A sum of squares for a Heisenberg magnet on a sawtooth ring of three triangles

Site i has spin sᵢ and spin vector Sᵢ (ħ = 1). Enclose the lowest eigenvalue E₀ of
  (a) H = S₁·S₂ + 2S₁·S₃ + 2S₁·S₅ + 2S₁·S₆ + 2S₂·S₃ + S₃·S₄ + 2S₃·S₅ + 2S₄·S₅ + S₅·S₆, with all spins 1/2
  (b) H = 3S₁·S₂ + 2S₁·S₃ + 3S₁·S₅ + 2S₁·S₆ + S₂·S₃ + S₃·S₄ + 2S₃·S₅ + 3S₄·S₅ + 2S₅·S₆, with all spins 1/2

Bounds are rounded outwards (lower ones down, upper ones up). Percentages come from the rounded numbers as printed.

(a) The aim is to write the energy as a constant plus squares A†A, whose means cannot be negative. Write [i j] for 4Sᵢ·Sⱼ. For spins ½, [i j]² = 3 − 2[i j] and [i j][j k] + [j k][i j] = 2[i k]. H is unchanged by the site permutation (1 3 5)(2 4 6). Average the ground state over the group that this generates, and write ≃ between operators that then have equal means. Let K = 4H ≃ 3[1 2] + 6[1 3] + 6[1 6], and take
  A₁ = 2 + [1 6] − 2[2 6] − 3[3 6]
    A₁² = 46 + 2[1 6] − 16[2 6] − 30[3 6] − 4[1 2] − 6[1 3] + 12[2 3] ≃ 46 + 14[1 6] − 16[2 4] − 30[1 4] − 4[1 2] − 6[1 3]
  A₂ = 14 + 3[1 5] + 2[3 5] + 4[4 5] + 2[5 6]
    A₂² = 295 + 66[1 5] + 48[3 5] + 80[4 5] + 48[5 6] + 12[1 3] + 24[1 4] + 12[1 6] + 16[3 4] + 8[3 6] + 16[4 6] ≃ 295 + 126[1 3] + 92[1 6] + 64[1 2] + 32[1 4] + 16[2 4]
Let W = A₁² + A₂², and compare it with the energy term by term:
operator | coefficient in W | in 20K
[1 2] | −4 + 64 = 60 | 60
[1 3] | −6 + 126 = 120 | 120
[1 6] | 14 + 92 = 106 | 120
[2 4] | −16 + 16 = 0 | 0
[1 4] | −30 + 32 = 2 | 0
1 | 46 + 295 = 341 | 0
So 20K ≃ W − 341 + 14[1 6] − 2[1 4]. As ⟨W⟩ ≥ 0 and each bracket is −3 or 1, 4E₀ ≥ (−341 − 42 − 2)/20 = −77/4 = −19.25.

For an upper bound, take 4a − b, where a = (1,6)(2,3)(4,5), b = (1,2)(3,4)(5,6) are products of singlets (↑↓ − ↓↑)/√2. Between two of them, Sᵢ·Sⱼ is −3/4 or 3/4 times the overlap if their bonds link i to j in an odd or even number of steps, and otherwise 0. So
  ⟨a|H|a⟩ = (3/4)(−2 − 2 − 2) = −9/2
  ⟨a|b⟩ = 1/4, ⟨a|H|b⟩ = (3/16)(−1 + 2 + 2 − 2 − 2 − 1 + 2 − 2 − 1) = −9/16
  ⟨b|H|b⟩ = (3/4)(−1 − 1 − 1) = −9/4
and ⟨H⟩ = [16·(−9/2) − 8·(−9/16) − 9/4]/[16 − 8·(1/4) + 1] = −4.65.

Hence −4.8125 ≤ E₀ ≤ −4.65, a gap of 3.5% of the trial energy's depth below the spectrum's mean (at 0). Numerically (uncertified) E₀ ≈ −4.6995, so the lower bound has 70% of the slack.

(b) H is unchanged by the site permutation (1 5)(2 4). Average the ground state over the group that this generates, and write ≃ between operators that then have equal means. Let K = 4H ≃ 6[1 2] + 4[1 3] + 3[1 5] + 4[1 6] + 2[2 3], and take
  A₁ = 10 + 2[3 4] + 3[3 5] + 3[4 5] − [4 6]
    A₁² = 169 + 50[3 4] + 54[3 5] + 54[4 5] − 22[4 6] − 4[3 6] − 6[3 5][4 6] − 6[5 6] ≃ 169 + 50[2 3] + 54[1 3] + 54[1 2] − 22[2 6] − 4[3 6] − 6[1 3][2 6] − 6[1 6]
  A₂ = 2[1 4] + [3 5] + 3[4 6] + [5 6]
    A₂² = 45 − 8[1 4] + 4[1 4][3 5] + 12[1 6] + 4[1 4][5 6] − 2[3 5] + 6[3 5][4 6] + 2[3 6] − 18[4 6] + 6[4 5] − 2[5 6] ≃ 45 − 8[1 4] + 4[1 3][2 5] + 10[1 6] + 4[1 6][2 5] − 2[1 3] + 6[1 3][2 6] + 2[3 6] − 18[2 6] + 6[1 2]
  A₃ = 28 − [1 4] + 5[1 5] + 3[3 5] + 8[4 5] + 5[5 6]
    A₃² = 1156 + 22[1 4] + 214[1 5] + 150[3 5] + 310[4 5] + 230[5 6] − 6[1 4][3 5] − 10[1 4][5 6] + 30[1 3] + 50[1 6] + 48[3 4] + 30[3 6] + 80[4 6] ≃ 1156 + 22[1 4] + 214[1 5] + 180[1 3] + 310[1 2] + 280[1 6] − 6[1 3][2 5] − 10[1 6][2 5] + 48[2 3] + 30[3 6] + 80[2 6]
Let W = 2A₁² + 2A₂² + A₃²:
operator | in W | in 72K
[1 2] | 2·54 + 2·6 + 310 = 430 | 432
[1 3] | 2·54 + 2·(−2) + 180 = 284 | 288
[1 5] | 214 | 216
[1 6] | 2·(−6) + 2·10 + 280 = 288 | 288
[2 3] | 2·50 + 48 = 148 | 144
[2 6] | 2·(−22) + 2·(−18) + 80 = 0 | 0
[3 6] | 2·(−4) + 2·2 + 30 = 26 | 0
[1 3][2 6] | 2·(−6) + 2·6 = 0 | 0
[1 4] | 2·(−8) + 22 = 6 | 0
[1 3][2 5] | 2·4 − 6 = 2 | 0
[1 6][2 5] | 2·4 − 10 = −2 | 0
1 | 2·169 + 2·45 + 1156 = 1584 | 0
So 72K ≃ W − 1584 + 2[1 2] + 4[1 3] + 2[1 5] − 4[2 3] − 26[3 6] − 6[1 4] − 2[1 3][2 5] + 2[1 6][2 5]. Thus 4E₀ ≥ (−1584 − 6 − 12 − 6 − 4 − 26 − 6 − 18 − 6)/72 = −139/6 ≥ −23.1667.

For an upper bound, take −3a + 4b − 2c, where a = (1,2)(3,4)(5,6), b = (1,2)(3,6)(4,5), c = (1,5)(2,4)(3,6). So
  ⟨a|H|a⟩ = (3/4)(−3 − 1 − 2) = −9/2
  ⟨a|b⟩ = −1/2, ⟨a|H|b⟩ = (−3/8)(−3 − 1 + 2 − 3 − 2) = 21/8
  ⟨a|c⟩ = 1/4, ⟨a|H|c⟩ = (3/16)(−3 − 2 − 3 + 2 + 1 − 1 + 2 − 3 − 2) = −27/16
  ⟨b|H|b⟩ = (3/4)(−3 − 3) = −9/2
  ⟨b|c⟩ = −1/2, ⟨b|H|c⟩ = (−3/8)(−3 − 3 − 3) = 27/8
  ⟨c|H|c⟩ = (3/4)(−3) = −9/4
and ⟨H⟩ = [9·(−9/2) − 24·(21/8) + 12·(−27/16) + 16·(−9/2) − 16·(27/8) + 4·(−9/4)]/[9 − 24·(−1/2) + 12·(1/4) + 16 − 16·(−1/2) + 4] = −1035/208 ≤ −4.9759.

Hence −5.7917 ≤ E₀ ≤ −4.9759, a gap of 16% of the trial energy's depth below the spectrum's mean (at 0). Numerically E₀ ≈ −5.3738, so the lower bound has 51% of the slack.